Bound states of a waveguide link with two leads

· · ↑ · · ·
· · A B C ·
· · · D · ·
· E F G H I
J K L M N ·
· O · · ↓ ·

The lettered columns are 2, 3, 3, 3, 2 and 2 wide, and the rows, from the top, 2, 2, 3, 2 and 2 high. Each arrow continues its row or column to infinity. With hard walls, bound the eigenvalues λₙ of −∇² below the continuum.

Bounds are rounded outwards (lower ones down, upper ones up). Gaps and binding energies come from the printed numbers.

The leads are 2 and 3 wide, so the continuum's edge is π²/9 = 1.096623. Hersch's method gives each shared border its own number p, and adds p∫ψ² over that border to the energy on one side and −p∫ψ² on the other, which changes nothing in total. Each piece then separates into intervals with these Robin coefficients at their ends (∞ at walls), and λ₁ is at least the lowest piece's level. The table gives each interval's two coefficients and its ground state, with rounded constants and coordinates measured within the piece, and adds up the exact levels, each rounded down.

piece | x ends: ground state | y ends: ground state | level ≥
A | (∞, −0.92): sinh(0.912x) | (∞, 0.84): sin(1.11y) | −0.833 + 1.230 = 0.397
B | (0.92, 1.44): sin(0.686(3−x) + 0.44) | (−0.54, ∞): sinh(0.247(2−y)) | 0.470 − 0.061 = 0.409
C | (−1.44, ∞): sinh(1.43(2−x)) | (∞, ∞): sin(πy/2) | −2.047 + 2.467 = 0.420
D | (∞, ∞): sin(πx/3) | (−0.82, 0.54): cosh(0.833(2−y) + 0.77) | 1.096 − 0.694 = 0.402
E | (∞, −0.21): sin(0.339x) | (0.01, ∞): sin(0.530(3−y)) | 0.114 + 0.280 = 0.394
F | (0.21, −0.14): sinh(0.0753x + 0.38) | (0.22, ∞): sin(0.635(3−y)) | −0.006 + 0.402 = 0.396
G | (0.14, 0.4): cos(0.385x − 0.35) | (0.25, 0.82): sin(0.497(3−y) + 0.55) | 0.147 + 0.247 = 0.394
H | (−0.4, 0.89): sinh(0.290(2−x) + 0.34) | (0.4, ∞): sin(0.697(3−y)) | −0.085 + 0.486 = 0.401
I | (−0.89, ∞): sinh(0.827(2−x)) | (∞, ∞): sin(πy/3) | −0.685 + 1.096 = 0.411
J | (∞, −1.44): sinh(1.43x) | (∞, ∞): sin(πy/2) | −2.047 + 2.467 = 0.420
K | (1.44, −0.09): sin(0.360x + 0.25) | (0.89, −0.01): sin(0.514y + 0.52) | 0.129 + 0.264 = 0.393
L | (0.09, −0.02): cos(0.142x − 0.57) | (∞, −0.22): sin(0.613y) | 0.020 + 0.375 = 0.395
M | (0.02, 0.17): cos(0.236x − 0.084) | (∞, −0.25): sin(0.583y) | 0.055 + 0.339 = 0.394
N | (−0.17, ∞): sin(0.659(2−x)) | (1.44, −0.4): sinh(0.182y + 0.13) | 0.434 − 0.034 = 0.400
O | (∞, ∞): sin(πx/3) | (∞, −0.89): sinh(0.827y) | 1.096 − 0.685 = 0.411

The lead at A, with p = −0.84, has π²/9 − 0.84² ≥ 0.391 and the lead at N, with p = −1.44, has π²/4 − 1.44² ≥ 0.393. So λ₁ ≥ 0.391.

Cutting off a lead 1.5 widths down with a Robin wall of coefficient κ leaves a tail that costs at least its threshold minus κ². So λₙ is at least the smaller of that and the cut region's n-th level, which finite elements bound by Lehmann–Goerisch. The same functions, with tails that decay at the rate κ, give upper bounds. Binding is the edge minus the upper bound.

n | widest lead's κ | lower | upper | binding/edge | gap/binding
1 | 0.8214 | 0.421678 | 0.421683 | 61.5% | 0.00074%
2 | 0.6912 | 0.618756 | 0.618762 | 43.6% | 0.0013%
3 | 0.3574 | 0.968789 | 0.968811 | 11.7% | 0.017%

Neumann cuts at the arrows' tails (Robin ones in narrower leads) leave level 4 at or above 1.152, so exactly three levels lie below the edge. The maps give the trial probabilities in percent (uncertified), with the sign of ψ, or ± where both signs matter.

n = 1, with under 1% in the leads:
 ·  · <1 <1 <1  ·
 ·  ·  ·  2  ·  ·
 ·  6 25 34  5 <1
<1  4 11 11  2  ·
 · <1  ·  ·  ·  ·

n = 2, with under 1% in the leads:
  ·   ·  <1  <1  <1   ·
  ·   ·   ·  −1   ·   ·
  · +20 +14 −20  −9  −1
 <1 +17  +8  −6  −3   ·
  ·  +1   ·   ·   ·   ·

n = 3, with under 1% in the leads:
  ·   ·  <1  <1  <1   ·
  ·   ·   ·  <1   ·   ·
  · +10 −18 ±12 +19  +3
 <1 +19  −7  ±4  +5   ·
  ·  +3   ·   ·   ·   ·